Ground-state bootstrap of two coupled Kerr oscillators with one-photon driving

Bosonic modes a and b have, with no cut-off on the number of quanta,
  H = a†²a² + 2a†a + 0.5(a† + a) + 2b†²b² − 3b†b − 3(b† + b) − (a†²b² + b†²a²).
Bound its lowest eigenvalue E₀ on both sides.

Bounds, including derived ones, are rounded outwards (lower ones down, upper ones up). Widths and growth factors come from the printed numbers, and keep two significant digits.

Means are taken in a ground state, averaged over complex conjugation, so they are real. The equations of motion are
  [a, H] = 2a†a² − 2a†b² + 2a + 0.5
  [b, H] = −2b†a² + 4b†b² − 3b − 3
Stationarity, ⟨[O, H]⟩ = 0, gives
  O = a: 2⟨a†a²⟩ − 2⟨b†²a⟩ + 2⟨a⟩ + 0.5 = 0
  O = b: −2⟨b†a²⟩ + 4⟨b†b²⟩ − 3⟨b⟩ − 3 = 0
  O = a²: 4⟨a†a³⟩ − 4⟨a†ab²⟩ + 6⟨a²⟩ − 2⟨b²⟩ + ⟨a⟩ = 0
  O = a†b: −4⟨a†b†a²⟩ + 6⟨b†²ab⟩ − 5⟨b†a⟩ − 3⟨a⟩ − 0.5⟨b⟩ = 0
  O = ab: −2⟨b†a³⟩ + 2⟨a†a²b⟩ + 4⟨b†ab²⟩ − 2⟨b†³a⟩ − ⟨ab⟩ − 3⟨a⟩ + 0.5⟨b⟩ = 0
No operator lowers the ground energy, so ⟨O†[H, O]⟩ ≥ 0:
  O = a: −2⟨a†²a²⟩ + 2⟨b†²a²⟩ − 2⟨a†a⟩ − 0.5⟨a⟩ ≥ 0
  O = a†: 2⟨a†²a²⟩ − 2⟨b†²a²⟩ + 6⟨a†a⟩ + 0.5⟨a⟩ + 2 ≥ 0
  O = b: 2⟨b†²a²⟩ − 4⟨b†²b²⟩ + 3⟨b†b⟩ + 3⟨b⟩ ≥ 0
  O = b†: −2⟨b†²a²⟩ + 4⟨b†²b²⟩ + 5⟨b†b⟩ − 3⟨b⟩ − 3 ≥ 0
  O = a†a: 4⟨b†²a²⟩ − 0.5⟨a⟩ ≥ 0
  O = a†b: 2⟨a†b†²a³⟩ + 2⟨a†²b†a²b⟩ − 2⟨b†³a²b⟩ − 4⟨a†b†²ab²⟩ + 2⟨b†²a²⟩ + 9⟨a†b†ab⟩ − 4⟨b†²b²⟩ + 3⟨a†ab⟩ + 0.5⟨b†ab⟩ + 5⟨b†b⟩ + 3⟨b⟩ ≥ 0

By themselves, squares O†O with O above degree 2 add nothing, since their leading terms can't cancel. They count in the rows that impose both ⟨O†O⟩ ≥ 0 and ⟨O†[H, O]⟩ ≥ 0. The table has the least and greatest ⟨H⟩ that the constraints allow, for all O up to a degree, from exactly checked semidefinite duals. The width between them is relative to 1.08, the best upper bound's gain over the best coherent state, whose energy is about −8.575.

constraints | free moments | lower | upper | width | seconds
squares only | 37 | −9.836 | none | — | 0.03
both, degree 2 | 56 | −9.832 | −7.789 | 1.9 | 0.1
both, degree 3 | 129 | −9.65561 | −9.6461 | 0.0088 | 2
both, degree 4 | 241 | −9.65499389 | −9.65499387 | 1.9×10⁻⁸ | 36

A trial state with 30 oscillator states a mode gives E₀ ≤ −9.65499388. With constraints left out at degree 3, each bound's distance from the opposite end of the best interval, [−9.65499389, −9.65499388], grows by the factor in brackets:

restriction | lower | upper
O above degree 2 only annihilates | −9.753 (×160) | −9.085 (×64)
O above degree 2 has at most one creation operator | −9.6614 (×10) | −9.525 (×15)
no O above degree 2 mixes modes | −9.723 (×110) | −9.215 (×49)
⟨O†[H, O]⟩ ≥ 0 only to degree 2, stationarity kept | −9.6568 (×2.9) | −9.554 (×11)
⟨O†O⟩ only to degree 2 | −9.744 (×140) | −9.339 (×36)

With ⟨H⟩ at most the trial state's energy, the constraints bound other means, beside uncertified values.

mean of | certified at degree 3 | an optimum with squares only
a†a | [0.6347, 0.6368] | 0.65
b†b | [1.98383, 1.98480] | 2.08
a†²a² | [0.7080, 0.7099] | 1.00
a† + a | [−1.4534, −1.4487] | −1.23
a†² + a² | [1.5999, 1.6027] | 1.56
a†b + b†a | [−1.9968, −1.9902] | −1.69
a†b† + ab | [−1.9095, −1.9033] | −1.58
a†b†ab | [1.1375, 1.1416] | 1.33

The best coherent state, rounded to a = −1 and b = 1.4, gives E₀ ≤ −8.516. The ratio ⟨a†²a²⟩/⟨a†a⟩² is in [1.745, 1.763], so the quanta are bunched. The variance of i(a† − a) is in [0.6667, 0.6737], below the vacuum's 1. The covariance of a†a and b†b is negative, in [−0.1265, −0.1175].